Anticommutation bounds for Ising bonds with mixed axes in a field on a ring of 9 with third-neighbour bonds

With Pauli matrices X, Y, Z on 9 sites, H is the sum of
XᵢXⱼ on i–j = 1–4, 1–7, 2–5, 2–8, 3–6, 3–9, 4–7, 5–8, 6–9
2ZᵢZⱼ on i–j = 1–2, 1–9, 2–3, 3–4, 4–5, 5–6, 6–7, 7–8, 8–9
−Zᵢ on every site
Bound its lowest eigenvalue E₀.

Bounds, including those on the stars' eigenvalues, are rounded outwards (lower ones down, upper ones up). Percentages come from the printed bounds.

The 27 terms alone give E₀ ≥ −18×1 − 9×2 = −36. If strings P anticommute in pairs, (Σ cP)² = Σ c². Split H into such groups, and add up their minima:
  X₁X₄ + 2Z₄Z₅ ≥ −√5
  X₁X₇ + 2Z₁Z₂ ≥ −√5
  X₂X₅ + 2Z₅Z₆ ≥ −√5
  X₂X₈ + 2Z₂Z₃ ≥ −√5
  X₃X₆ + 2Z₆Z₇ ≥ −√5
  X₃X₉ + 2Z₃Z₄ ≥ −√5
  X₄X₇ + 2Z₇Z₈ ≥ −√5
  X₅X₈ + 2Z₈Z₉ ≥ −√5
  X₆X₉ + 2Z₁Z₉ ≥ −√5
  the 9 terms left, one by one, ≥ −9
So E₀ ≥ −9×√5 − 9×1 ≥ −29.125.

Halving some terms between two groups does better:
  0.5X₁X₄ + 2Z₃Z₄ ≥ −√4.25
  0.5X₁X₄ − Z₄ ≥ −√1.25
  0.5X₁X₇ + 2Z₁Z₂ ≥ −√4.25
  0.5X₁X₇ − Z₁ ≥ −√1.25
  0.5X₂X₅ + 2Z₄Z₅ ≥ −√4.25
  0.5X₂X₅ − Z₂ ≥ −√1.25
  0.5X₂X₈ + 2Z₇Z₈ ≥ −√4.25
  0.5X₂X₈ − Z₈ ≥ −√1.25
  0.5X₃X₆ − Z₃ ≥ −√1.25
  0.5X₃X₆ − Z₆ ≥ −√1.25
  0.5X₃X₉ + 2Z₂Z₃ ≥ −√4.25
  0.5X₃X₉ + 2Z₈Z₉ ≥ −√4.25
  0.5X₄X₇ + 2Z₆Z₇ ≥ −√4.25
  0.5X₄X₇ − Z₇ ≥ −√1.25
  0.5X₅X₈ + 2Z₅Z₆ ≥ −√4.25
  0.5X₅X₈ − Z₅ ≥ −√1.25
  0.5X₆X₉ + 2Z₁Z₉ ≥ −√4.25
  0.5X₆X₉ − Z₉ ≥ −√1.25
So E₀ ≥ −9×√4.25 − 9×√1.25 ≥ −28.617.

Or split H into stars, each with the field on a site and half of each of its bonds. Their lowest eigenvalues are at least −3.163 for {1…9}, so E₀ ≥ −28.467.

From above, take a stabilizer state with Z₂ = Z₄ = Z₅ = Z₇ = Z₉ = +1 and Z₁Z₂ = Z₂Z₃ = Z₅Z₆ = Z₇Z₈ = −1. Then Z₁Z₉ = Z₁Z₂·Z₂·Z₉ = −1, Z₃Z₄ = Z₂Z₃·Z₂·Z₄ = −1, Z₆Z₇ = Z₅Z₆·Z₅·Z₇ = −1, Z₈Z₉ = Z₇Z₈·Z₇·Z₉ = −1, Z₄Z₅ = Z₄·Z₅ = +1 (frustrated), Z₁ = Z₁Z₂·Z₂ = −1 (frustrated), Z₃ = Z₂Z₃·Z₂ = −1 (frustrated), Z₆ = Z₅Z₆·Z₅ = −1 (frustrated) and Z₈ = Z₇Z₈·Z₇ = −1 (frustrated). The other 9 terms average 0, as each anticommutes with one of these (X₁X₄ with Z₄, X₁X₇ with Z₇, X₂X₅ with Z₂, X₂X₈ with Z₂, X₃X₆ with Z₂Z₃, X₃X₉ with Z₉, X₄X₇ with Z₄, X₅X₈ with Z₅, …). So E₀ ≤ −8×2 − 5×1 + 4×1 + 2 = −15.

Diagonalization certifies −15.66455 ≤ E₀ ≤ −15.66454. Relative to that upper bound, the groups are 83% off, the stars 82% and the stabilizer state 4.2%. A moment bound minimizes ⟨H⟩ requiring only ⟨O†O⟩ ≥ 0, for O in the span of 1 and:
  the 27 single Paulis (7 moments after symmetry): E₀ ≥ −21.971, 40% off
  the 27 terms, knowing only which anticommute (Lovász): E₀ ≥ −28.461, 82% off
  the terms, with their true products (23 moments): E₀ ≥ −18.246, 16% off
  + all strings on a site or bond (64 moments, 0.1 s): E₀ ≥ −16.436, 4.9% off
  + products of touching terms (100 moments, 0.3 s): E₀ ≥ −15.842, 1.1% off
  + products of any two terms (297 moments, 8 s): E₀ ≥ −15.678, 0.086% off

Uncertified means of each type of term:
term | Lovász | last relaxation | a ground state
XX | −0.316 | −0.141 | −0.138
ZZ | −0.949 | −0.746 | −0.747
Z | 0.949 | 0.109 | 0.109